Density-matrix bounds for SNO⁺ as the N–O bond stretches, (10e, 8o)

The model geometry is linear, with these bond lengths in Å: N–O 1.13; N–S 1.49. From there N–O is set to r = 1, 1.13, 1.4, 1.6, 1.9 and 2.3 Å, the pieces moving rigidly. At each point H is the Coulomb Hamiltonian of 10 electrons in the 8 natural orbitals of a ¹A₁ CASSCF/cc-pVDZ solution, with 10 inner orbitals (8 a₁, 1 b₁, 1 b₂) kept full. This finite model is defined by its integrals in double precision, and its lower bounds say nothing about the continuum.

Orbitals at 1.13 Å (C2v labels; main atomic weights):
1 (a₁): σ(N–O); O 2p 57%, N 2p 29%
2 (b₁), 3 (b₂): π(N–O, N–S); N 2p 57%, O 2p 23%
4 (b₁), 5 (b₂): nonbonding π; S 3p 50%, O 2p 48%
6 (b₁), 7 (b₂): π*(N–O, N–S); N 2p 43%, S 3p 29%
8 (a₁): σ*(N–O); O 2p 31%, N 2s 25%, N 2p 22%

E(r) is H's lowest singlet eigenvalue, in millihartree (mEh) from −526.408 hartree. The correlation energy will mean its depth below the restricted Hartree–Fock solution of H that is reached from Φ, the closed-shell determinant of these orbitals with most weight in that state. How do the lower bounds hold up along this path, and do MP2 or coupled cluster fall below them?

Energy bounds are rounded outwards (lower ones down, upper ones up), and MP2, CCSD and CCSD(T) energies towards E. The bounds' gaps, and the percentages that follow, come from the printed numbers.

⟨H⟩ is linear in the one- and two-electron density matrices (the moments), so its minimum under conditions that every state obeys is a lower bound, here certified in interval arithmetic. The minimizing moments are called the optimum. With annihilators a, occupations n = a†a and their total N, ⟨B†B⟩ ≥ 0 for any linear combination B of monomials aa (D), a†a† (Q) or a†a (G). For aaa (T1) or a†aa (T2), the three-electron terms cancel in ⟨B†B + BB†⟩ ≥ 0. The moments are spin-invariant, and obey the sum rules ⟨X(N − 10)⟩ = ⟨XS_z⟩ = 0 for X = 1 or a†a.

Full CI gives the trial state Ψ (¹A₁), which is numerically exact, so the gaps below are the lower bounds' own slack.
r | natural occupations | weight of Φ | correlation energy | E ≤
1 Å | 1.99 1.97 1.97 1.93 1.93 0.09 0.09 0.01 | 0.91 | 155 | −131.810
1.13 Å | 1.98 1.97 1.97 1.91 1.91 0.12 0.12 0.02 | 0.88 | 186 | −188.839
1.4 Å | 1.95 1.95 1.94 1.88 1.88 0.17 0.17 0.06 | 0.82 | 228 | −121.30
1.6 Å | 1.93 1.93 1.90 1.86 1.86 0.20 0.20 0.10 | 0.77 | 218 | −51.95
1.9 Å | 1.91 1.91 1.86 1.86 1.86 0.23 0.20 0.20 | 0.73 | 157 | 19.80
2.3 Å | 1.99 1.89 1.89 1.72 1.72 0.56 0.12 0.12 | 0.64 | 151 | 22.49

Lower bounds, with each gap as a share of the correlation energy:
r | DQ | DQG | DQG+T1 | DQG+T1+T2
1 Å | −693 (362%) | −141.28 (6.1%) | −139.19 (4.8%) | −132.514 (0.45%)
1.13 Å | −917 (391%) | −202.69 (7.4%) | −199.99 (6.0%) | −190.376 (0.83%)
1.4 Å | −1220 (482%) | −145.0 (10%) | −141.5 (8.9%) | −125.63 (1.9%)
1.6 Å | −1421 (628%) | −84.5 (15%) | −79.4 (13%) | −58.93 (3.2%)
1.9 Å | −1631 (1051%) | −29.9 (32%) | −18.8 (25%) | 5.34 (9.2%)
2.3 Å | −1800 (1207%) | −0.8 (15%) | 11.40 (7.3%) | 17.77 (3.1%)
mean seconds | 0.09 | 0.1 | 0.3 | 1.9

Next is the DQG optimum, uncertified. An eigenvalue is the least value of a condition's mean square over B with coefficients of norm 1 (– if above −10⁻⁵). At 1.9 Å and 2.3 Å another singlet is so close that the optimum may resemble a mixture of states.
r | DQG gap | largest difference from Ψ's occupations | T1 eigenvalue | T2 eigenvalue | gap closed by T1
1 Å | 9.47 | 0.013 | −0.0064 | −0.0076 | 22%
1.13 Å | 13.851 | 0.022 | −0.0085 | −0.011 | 19%
1.4 Å | 23.7 | 0.037 | −0.013 | −0.021 | 15%
1.6 Å | 32.55 | 0.051 | −0.021 | −0.035 | 16%
1.9 Å | 49.7 | 0.15 | −0.036 | −0.073 | 22%
2.3 Å | 23.29 | 0.10 | −0.026 | −0.039 | 52%

At 1.13 Å, Ψ has the leading weights |22222000⟩ 0.877, |22211110⟩ 0.034, |22202200⟩ 0.018 (digits are occupations of that point's natural orbitals, in order). The DQG optimum violates T1, for example on orbitals 1 [σ(N–O)], 2 [π(N–O, N–S)] and 8 [σ*(N–O)]. For B = a₈↑a₂↑a₁↑ (braces are anticommutators), {B†, B} = n₁↑n₂↑n₈↑ + (1−n₁↑)(1−n₂↑)(1−n₈↑) = 1 − n₁↑ − n₂↑ − n₈↑ + n₁↑n₂↑ + n₁↑n₈↑ + n₂↑n₈↑ has the mean 0.0007 in Ψ, but −0.0014 in that optimum. Alone, this inequality gives E ≥ −202.60, closing 0.6% of the gap.

That optimum also violates T2, for example on orbitals 1 [σ(N–O)], 4 [nonbonding π] and 8 [σ*(N–O)]. For B = a†₄↑a₈↑a₁↑, {B†, B} = n₁↑(1−n₄↑)n₈↑ + (1−n₁↑)n₄↑(1−n₈↑) = n₄↑ − n₁↑n₄↑ + n₁↑n₈↑ − n₄↑n₈↑ has the mean 0.0008 in Ψ, but −0.0008 in that optimum. Alone, this inequality gains next to nothing.

At 1.9 Å, where the DQG gap is largest in mEh, Ψ has the leading weights |22222000⟩ 0.726, |22112110⟩ 0.035, |22121101⟩ 0.035. The DQG optimum violates T1, for example on orbitals 1 [π(N–S)], 4 [O 2pπ] and 7 [π*(N–S)]. Take B₁ = a₄↓a₄↑a₁↑ and B₂ = a₇↓a₇↑a₁↑.
rounded mean of | Ψ | DQG
{B₁†, B₁} = n₁↑n₄↑n₄↓ + (1−n₁↑)(1−n₄↑)(1−n₄↓) = 1 − n₁↑ − n₄↑ − n₄↓ + n₁↑n₄↑ + n₁↑n₄↓ + n₄↑n₄↓ | 0.845 | 0.743
{B₂†, B₂} = n₁↑n₇↑n₇↓ + (1−n₁↑)(1−n₇↑)(1−n₇↓) | 0.015 | −0.002
{B₁†, B₂} = [n₁↑ + (1−n₁↑)]a†₄↑a†₄↓a₇↓a₇↑ = a†₄↑a†₄↓a₇↓a₇↑ | −0.062 | −0.098
The last column's −0.002 for B₂ is already impossible, and the cross term makes it worse. For B = B₁ + 5B₂, ⟨B†B + BB†⟩ = 0.743 − 25×0.002 − 10×0.098 = −0.287, against 0.600 in Ψ. Alone, this 2×2 block gains next to nothing.

That optimum also violates T2, for example on orbitals 2 [π(N–S)], 4, 5 [O 2pπ] and 7, 8 [π*(N–S)]. Take B₁ = a†₇↓a₅↑a₂↑ and B₂ = a†₄↓a₈↑a₂↑.
rounded mean of | Ψ | DQG
{B₁†, B₁} = n₂↑n₅↑(1−n₇↓) + (1−n₂↑)(1−n₅↑)n₇↓ = n₇↓ + n₂↑n₅↑ − n₂↑n₇↓ − n₅↑n₇↓ | 0.814 | 0.716
{B₂†, B₂} = n₂↑(1−n₄↓)n₈↑ + (1−n₂↑)n₄↓(1−n₈↑) | 0.013 | −0.001
{B₁†, B₂} = −[n₂↑ + (1−n₂↑)]a†₄↓a†₅↑a₈↑a₇↓ = −a†₄↓a†₅↑a₈↑a₇↓ | 0.056 | 0.087
The last column's −0.001 for B₂ is already impossible, and the cross term makes it worse. For B = B₁ − 6B₂, ⟨B†B + BB†⟩ = 0.716 − 36×0.001 − 12×0.087 = −0.364, against 0.610 in Ψ. Alone, this 2×2 block gains next to nothing.

At 2.3 Å, Ψ has the leading weights |22222000⟩ 0.641, |22220200⟩ 0.124, |22202200⟩ 0.124. The DQG optimum violates T1, for example on orbitals 3 [π(N–S)] and 7, 8 [π*(N–S)]. Take B₁ = a₈↑a₇↑a₃↓ and B₂ = a₈↑a₇↓a₃↑.
rounded mean of | Ψ | DQG
{B₁†, B₁} = n₃↓n₇↑n₈↑ + (1−n₃↓)(1−n₇↑)(1−n₈↑) = 1 − n₃↓ − n₇↑ − n₈↑ + n₃↓n₇↑ + n₃↓n₈↑ + n₇↑n₈↑ | 0.008 | 0.001
{B₂†, B₂} = n₃↑n₇↓n₈↑ + (1−n₃↑)(1−n₇↓)(1−n₈↑) | 0.005 | −0.002
{B₁†, B₂} = [n₈↑ + (1−n₈↑)]a†₃↓a†₇↑a₇↓a₃↑ = a†₃↓a†₇↑a₇↓a₃↑ | 0.006 | 0.020
The last column's −0.002 for B₂ is already impossible, and the cross term makes it worse. For B = B₁ − B₂, ⟨B†B + BB†⟩ = 0.001 − 0.002 − 2×0.020 = −0.041, against 0.001 in Ψ. Alone, this 2×2 block, the better of two tried, gives E ≥ 0.5, closing 5.6% of the gap.

MP2, CCSD (iterated from the CISD amplitudes) and CCSD(T) are floating-point values for the same H, on the restricted Hartree–Fock solution that Φ relaxes to.
r | HOMO–LUMO gap (hartree) | MP2 | CCSD | CCSD(T)
1 Å | 0.59 | −126.2 | −120.4 | −130.43
1.13 Å | 0.54 | −186.7 | −172.5 | −187.51
1.4 Å | 0.48 | −103.5 | −94.6 | −120.96
1.6 Å | 0.45 | 12.0 | −22.5 | −48.9
1.9 Å | 0.45 | 76.1 | 33.3 | 27.0
2.3 Å | 0.47 | 70.3 | 26.1 | 24.5
All the values shown lie above the upper bounds, and so above E.

One point's lower bound and another's upper bound enclose E(2.3 Å) − E(1.13 Å), which the trial energies put at 211.329.
conditions | at least | at most | width over that
DQG | −0.8 − (−188.839) = 188.039 | 22.49 − (−202.69) = 225.18 | 18%
DQG+T1 | 11.40 − (−188.839) = 200.239 | 22.49 − (−199.99) = 222.48 | 11%
DQG+T1+T2 | 17.77 − (−188.839) = 206.609 | 22.49 − (−190.376) = 212.866 | 3.0%
DQG proves that 1.13 Å is the lowest of these points in this orbital space, whereas DQ cannot rule out 1 Å, 1.4 Å, 1.6 Å, 1.9 Å or 2.3 Å.